Stark shift of O-methylhydroxylamine at 80 kV/cm

Treat O-methylhydroxylamine (SMILES CON), with the dihedral C–O–N–(lone pair) near 0°, as a rigid rotor with principal axes a, b and c, ignoring nuclear spin and any torsion or inversion (whose tunnelling can average away a component of a real dipole). Its calculated dipole (B3LYP/def2-SVPD) is 0.48 D along the a axis and 0.04 D along the b axis. With no angular momentum about the field, a state is a function of the field's direction n = (x, y, z) in the frame (a, b, c). In GHz, with its rounded rotational constants, a coupling of 0.5034 per D·kV/cm and L = −i n×∇ on the unit sphere,

H = 43.9 L_x² + 9.98 L_y² + 8.99 L_z² − 19.3x − 1.6y.

Bound its lowest eigenvalue E, and how well 80 kV/cm orients the dipole. All claims are about this model, not about experiment.

Bounds, including derived ones and any figure marked "at least", are rounded outwards (lower ones down, upper ones up), and the field term's minimum is rounded down. Gaps and percentages come from the printed bounds.

The field term alone gives E ≥ −19.3663. To use the kinetic energy, take Barta's bound E ≥ min Hψ/ψ with ψ = exp(k·n). The linear part of this local energy is (18.97k_x − 19.3)x + (52.89k_y − 1.6)y, when k_z = 0, and the rest is −43.9(n×k)_x² − 9.98(n×k)_y² − 8.99(n×k)_z². Cancelling the linear part, with k ≈ (1.02, 0.0303, 0), proves E ≥ −10.38. The better choice k = (0.72, 0.026, 0) has

Hψ/ψ ≈ −5.642x − 0.225y − 0.006x² + 0.337xy − 4.66y² − 5.203z².

Add 5.21(x² + y² + z² − 1), which is zero, and complete the squares:

5.204(x + 0.03234y − 0.5421)² + 0.5441(y − 0.03897)² + 0.006692z² − 6.74.

Done in exact fractions, this gives E ≥ −6.74.

From above, k = (0.85, 0.03, 0) has |⟨n⟩| = coth 2|k| − 1/(2|k|) = 0.481031, with |k| = 0.850529, and energy (0.481031/0.850529)(9.485·0.85² + 26.445·0.03² − 19.3·0.85 − 1.6·0.03). Hence E ≤ −5.416.

For a convergent ladder, keep the spherical harmonics up to J, and within the rest replace the field term by its minimum, about −19.3663. That lowers H and leaves only shell J + 1 coupled; higher shells lie above 8.99(J + 2)(J + 3) − 19.3663. At J = 0 the coupled levels solve E = −19.3²/[3(−0.40 − E)] − 1.6²/[3(33.52 − E)], the rest of shell 1 lies at 34.51, and the bound is the least of all these.

J | lower | Ritz (upper) | gap/|E| | time
0 | −12 | 0 | 220% | 5 ms
1 | −5.60 | −5.16 | 8.1% | 6 ms
2 | −5.4592 | −5.4543 | 0.090% | 5 ms
3 | −5.458396 | −5.458377 | 0.00035% | 6 ms
4 | −5.4583942 | −5.4583941 | 1.8×10⁻⁶% | 7 ms

So the exponentials miss E by 23% from below and 0.78% from above, and the ladder passes them at J = 1 and J = 2. Second-order perturbation theory, −(19.3²/18.97 + 1.6²/52.89)/3 = −6.56, is too low by at least 1.1. Harmonic libration about the field, with quanta 18.66 and 19.89, gives half their sum less 19.3663, or −0.091, too high by at least 5.3. Taken alone, the dipole along a gives [−5.4455, −5.4454] and the dipole along b gives [−0.016131, −0.016130]; their sum is too low by at least 0.0031.

E is concave in the field, and its slope against the relative field is −√(19.3² + 1.6²)⟨cos⟩, for the angle between dipole and field. At 79.2 and 80.8 kV/cm it is at least −5.36469 and −5.55261, against at most −5.45839 midway. So (−5.36469 + 5.45839)/0.01 ≤ √(19.3² + 1.6²)⟨cos⟩ ≤ (−5.45839 + 5.55261)/0.01, and for O-methylhydroxylamine ⟨cos⟩ lies in [0.4838, 0.4866]. The last Ritz state has ⟨n⟩ = (0.486, 0.016, 0), uncertified, for a dipole along (0.997, 0.083, 0). The next eigenvalue of this H, 18.97 above E without a field, lies in [21.74923, 21.74924] by the last row's matrices, which is 27.2076 to 27.2077 above it.

Gaps and ratios use the printed bounds unless stated. Intermediate decimals and uncertified values are each rounded from full precision, but the libration estimate uses the printed ones. The comparisons with E use the table's best bounds, which are tighter than the worked exponentials'.